Exactly solvable pieces for the spin-1/2 Heisenberg model on the staggered dimer cubic lattice, J = (1, 3/4, 2/3)

Spins 1/2 sit on the infinite staggered dimer cubic lattice. Its 3D cell has two sites (A1, A2), and A2(−1,1,1) is A2 shifted by (−1,1,1) cells. Each cell's six bonds form three symmetry classes:
class 1, J₁ = 1: A1–A2 (making dimers)
class 2, J₂ = 3/4: A1–A2(−1,1,1) (making dimers)
class 3, J₃ = 2/3: A1–A2(−1,0,0), A1–A2(0,0,1), A1–A2(−1,1,0), A1–A2(0,1,1) (making sheets)
H = Σ J Sᵢ·Sⱼ counts each bond once, with ħ = 1. Bound the ground-state energy per site, e.

Decimal bounds are rounded outwards (lower ones down, upper ones up). Gaps and percentages come from the printed numbers.

Let cₖ be the mean of ⟨S·S⟩ over class k. The classes have 1/2, 1/2 and 2 bonds per site, so e = (1/2)c₁ + (3/8)c₂ + (4/3)c₃. An operator inequality on a small piece, averaged over its symmetry copies, constrains c₁, c₂ and c₃ in any state. Minimizing e under such constraints gives a lower bound. A piece's sites are numbered as listed, and a sum of spins shares its letter with its quantum number.

Single bonds allow −3/4 ≤ c₁, c₂, c₃ ≤ 1/4, so e ≥ −53/32, with the optimum c = (−3/4, −3/4, −3/4).

Stars.
(a) On the four-arm star {A1, A2, A2(−1,0,0), A2(0,0,1), A2(−1,1,1)}, K = S₂+S₃+S₄+S₅ and T = S₁+K give S₁·K = (1/2)T(T+1) − (1/2)K(K+1) − 3/8, with minimum −3/2 at (K, T) = (2, 3/2) (next −1 at (1, 1/2), then 0 at (0, 1/2)). Its bonds 1–2 (class 1), 1–5 (class 2) and 1–3, 1–4 (class 3) give c₁ + c₂ + 2c₃ ≥ −3/2, which the last optimum's −3 violates.
(b) On the five-arm star {A1, A2, A2(−1,0,0), A2(0,0,1), A2(−1,1,0), A2(0,1,1)}, K = S₂+…+S₆ and T = S₁+K give S₁·K = (1/2)T(T+1) − (1/2)K(K+1) − 3/8, with minimum −7/4 at (K, T) = (5/2, 2) (next −5/4 at (3/2, 1), then −3/4 at (1/2, 0)). Its bonds 1–2 (class 1) and 1–3, 1–4, 1–5, 1–6 (class 3) give c₁ + 4c₃ ≥ −7/4, which the last optimum's −15/4 violates.
(c) On the six-arm star {A1, A2, A2(−1,0,0), A2(0,0,1), A2(−1,1,0), A2(0,1,1), A2(−1,1,1)}, K = S₂+…+S₇ and T = S₁+K give S₁·K = (1/2)T(T+1) − (1/2)K(K+1) − 3/8, with minimum −2 at (K, T) = (3, 5/2) (next −3/2 at (2, 3/2), then −1 at (1, 1/2)). Its bonds 1–2 (class 1), 1–7 (class 2) and 1–3, 1–4, 1–5, 1–6 (class 3) give c₁ + c₂ + 4c₃ ≥ −2, which the last optimum's −9/2 violates.
By (a), (b) and (c), e = (1/3)(c₁ + c₂ + 2c₃) + (1/8)(c₁ + 4c₃) + (1/24)(c₁ + c₂ + 4c₃) ≥ −1/2 − 7/32 − 1/12 = −77/96, now at c = (−3/4, −1/4, −1/4).

Complete multipartite pieces.
(d) On the square {A1, A1(1,0,0), A2, A2(0,1,1)} (opposite corners first), K = S₁+S₂, L = S₃+S₄ and T = K+L give K·L = (1/2)T(T+1) − (1/2)L(L+1) − (1/2)K(K+1), with minimum −2 at (K, L, T) = (1, 1, 0) (next −1 at (1, 1, 1)). Its bonds 1–3 (class 1), 2–4 (class 2) and 1–4, 2–3 (class 3) give c₁ + c₂ + 2c₃ ≥ −2, which the last optimum's −3/2 satisfies.
They gain nothing, as c = (−3/4, −1/4, −1/4) still satisfies both inequalities kept for these pieces. The other is 4c₃ ≥ −2, from equal weights on the square {A1, A1(0,1,0), A2(−1,1,0), A2(0,1,1)} (opposite corners first).

Trial states give upper bounds.
Put A2 down and A1 up in every cell. Then 1 of 1, 1 of 1 and 4 of 4 bonds are antiparallel, so c = (−1/4, −1/4, −1/4) and e ≤ −53/96 < −0.5520.
On each antiparallel bond, with i up and j down, now apply exp(−2iθ SˣᵢSʸⱼ), and write s = sin θ, u = cos θ. These gates commute, and a partner of spin S shortens a site's mean spin by u^(2S). Summing 2S over a site's partners gives m = 6. With g = uᵐ⁻¹, a gated bond's ⟨S·S⟩ is multiplied by gᵢgⱼ + s(gᵢ + gⱼ):
  c₁ = −(1/4)u¹⁰ − (1/2)su⁵
  c₂ = −(1/4)u¹⁰ − (1/2)su⁵
  c₃ = −(1/4)u¹⁰ − (1/2)su⁵
At s = 0.18, c ≈ (−0.2949, −0.2949, −0.2949) and e ≤ −0.6512.

Each row keeps the pieces above it, except in the last column. Gaps run from the exact fractions above to the −0.6512 of the gated state, relative to its magnitude.
pieces added | inequalities kept for these pieces (the strongest for each left side) | e ≥ | gap | e ≥ from these and single bonds
single bonds | 6 | −1.6563 | 154% | −1.6563
stars | 13 | −0.8021 | 23% | −0.8021
complete multipartite pieces | 2 | −0.8021 | 23% | −1.1355
The last column also rests on:
  for complete multipartite pieces, e = (1/8)c₁ + (3/8)(c₁ + c₂ + 2c₃) + (7/48)(4c₃) ≥ −3/32 − 3/4 − 7/24 = −109/96
Of the inequalities kept in all rows together, ten aren't printed above, as no bound in the table needs them.

So −0.8021 ≤ e ≤ −0.6512. The gated state leaves slack 0.3204 in (a), 0.2755 in (b) and 0.2306 in (c). Multiplied by 1/3, 1/8 and 1/24, that is 71%, 23% and 6% of the gap of 0.1509. With e ≤ −0.6512, single bonds and the lettered inequalities force c₂ ≤ 0.153; −0.477 ≤ c₃ ≤ 0.004.

Varying J₂ alone needs no new inequality. The bound is then a broken line:
J₂ | optimal c | e ≥
0 to 1 | (−3/4, −1/4, −1/4) | −17/24 − (1/8)J₂
1 to 2 | (−1/4, −3/4, −1/4) | −11/24 − (3/8)J₂